The 0–0 Franck–Condon factor for ⁹Be¹⁶O⁻ → ⁹Be¹⁶O

In the photodetachment of ⁹Be¹⁶O⁻, each electronic state has a vibrational Hamiltonian H = −B d²/dρ² + V on ρ = r/rₑ > 0, where r is the bond length and z = 1 − 1/ρ. In cm⁻¹, for the reduced mass 5.7643 u, without rotation or electron spin:

⁹Be¹⁶O⁻ (²Σ⁺): rₑ = 1.378 Å, B = 1.54, V = 300000z² − 191000z³ − 295000z⁴ − 190000z⁵ + 2800000z⁶, fitted to CCSD(T)/def2-TZVPPD energies from 1.15 to 1.76 Å.
⁹Be¹⁶O (¹Σ⁺): rₑ = 1.346 Å, B = 1.614, V = 319400z² − 264000z³ − 253000z⁴ + 746000z⁵ + 3300000z⁶, fitted to CCSD(T)/def2-TZVPP energies from 1.12 to 1.70 Å.

Outside those ranges each V is only made to keep a single well. These rounded numbers define the problem. Use energy bounds to enclose q, the squared overlap in r of the two exact ground states. All claims are about this model, not about experiment.

Bounds, including any figure marked "at least", are rounded outwards (lower ones down, upper ones up), with Eckart's ε − L and α rounded up, and β − L down. Percentages, ratios and ⟨V⟩ (as ε less the kinetic energy) come from the printed numbers, but ε − L for several functions does not.

If a trial state has energy ε, and L ≤ E₀ and ε < β ≤ E₁, then Eckart's inequality limits its angle α from the ground state: sin²α ≤ (ε − L)/(β − L), in radians. A better L is Temple's, ε − σ²/(β − ε), where σ² is the energy variance. Kratzer's potential D(z − η)² supplies a first L, and β, through its levels D(1 − η)²(1 − g/n²), with g = D/B and n = v + ½ + √(g + ¼).

For ⁹Be¹⁶O⁻, V ≥ 231200(z − 0.0003)² − 0.1 (g = 150130) gives L = 595.4, and V ≥ 231000(z − 0.0007)² − 1 gives β = 1775. The state ρ^440.5 exp(−439ρ) has kinetic energy 1.54·439²/880 = 337.262 and ⟨V⟩ ≈ 339.756, so ε ≤ 677.018. Then sin²α ≤ 81.7/1179, and α ≤ 0.267. Its energy variance is 323.8, so Temple's bound is L = 676.722, which gives sin²α ≤ 0.296/1098 and α ≤ 0.0165. On a grid, uncertified, α = 0.0046.

For ⁹Be¹⁶O, V ≥ 262600(z − 0.0004)² − 0.3 (g = 162700) gives L = 649.4, and V ≥ 264000(z − 0.002)² − 6 gives β = 1934. The state ρ^443.6 exp(−442ρ) has kinetic energy 1.614·442²/886.2 = 355.809 and ⟨V⟩ ≈ 359.207, so ε ≤ 715.016. Then sin²α ≤ 65.7/1284, and α ≤ 0.229. Its energy variance is 563.0, so Temple's bound is L = 714.553, which gives sin²α ≤ 0.463/1219 and α ≤ 0.0195. On a grid, uncertified, α = 0.0056.

In r the trial states decay as exp(−318.57765r) and exp(−328.38039r), and peak at 1.3827 and 1.3509 Å. With I(n, k) = Γ(n)/kⁿ their overlap is

I(885.1, 646.95804)/√(I(882, 637.1553)·I(888.2, 656.76078)) ≈ 0.94170 ≈ cos 0.34316.

Angles between states obey the triangle inequality, so with Temple's bounds the exact states are 0.34316 ± 0.036 apart, and 0.862 ≤ q ≤ 0.909. The table's later rows mix in neighbouring powers of ρ, equally on both sides, and θ is the angle between the two trial states.

functions | L from | ε − L of ⁹Be¹⁶O⁻ | α of ⁹Be¹⁶O⁻ | ε − L of ⁹Be¹⁶O | α of ⁹Be¹⁶O | θ | q | width/0.8876330 | time
1 | Kratzer | 81.7 | 0.267 | 65.7 | 0.229 | 0.3432 | [0.44, 1.00] | 63% | –
1 | Temple | 0.296 | 0.0165 | 0.463 | 0.0195 | 0.34316 | [0.862, 0.909] | 5.3% | 7 ms
3 | Temple | 0.294 | 0.0164 | 0.455 | 0.0194 | 0.34232 | [0.863, 0.909] | 5.2% | 7 ms
5 | Temple | 6.74×10⁻⁵ | 0.000248 | 0.000286 | 0.000485 | 0.3418354 | [0.88716, 0.88810] | 0.11% | 10 ms
7 | Temple | 8.79×10⁻⁶ | 8.95×10⁻⁵ | 1.38×10⁻⁵ | 0.000107 | 0.3418361 | [0.88750, 0.88776] | 0.029% | 20 ms
9 | Temple | 7.20×10⁻⁹ | 2.57×10⁻⁶ | 1.41×10⁻⁸ | 3.41×10⁻⁶ | 0.341836092 | [0.8876254, 0.8876330] | 0.00086% | 20 ms

Three functions gain almost nothing over one. From 1 to 9 functions the sum of Temple's two gaps shrinks 3.6×10⁷-fold, but that of the angles, which go as their square roots, only 6000-fold. In the last row ⁹Be¹⁶O contributes 57% of the total. Harmonic states exp(−a(r − rₑ)²/2), with a₁ = 232.435 and a₂ = 245.542 Å⁻² and centres 0.032 Å apart, would give q = [2√(a₁a₂)/(a₁ + a₂)]·exp(−0.032²a₁a₂/(a₁ + a₂)) ≈ 0.88458, too low by at least 0.0030. Since q > ½, no other level of ⁹Be¹⁶O can take a larger share than v = 0. The nine functions put the zero-point energies in [676.93619, 676.93620] and [714.88496, 714.88497], so it changes by an amount in [37.94876, 37.94878] cm⁻¹.

Gaps and ratios use the printed bounds unless stated. Intermediate decimals and uncertified values are each rounded from full precision.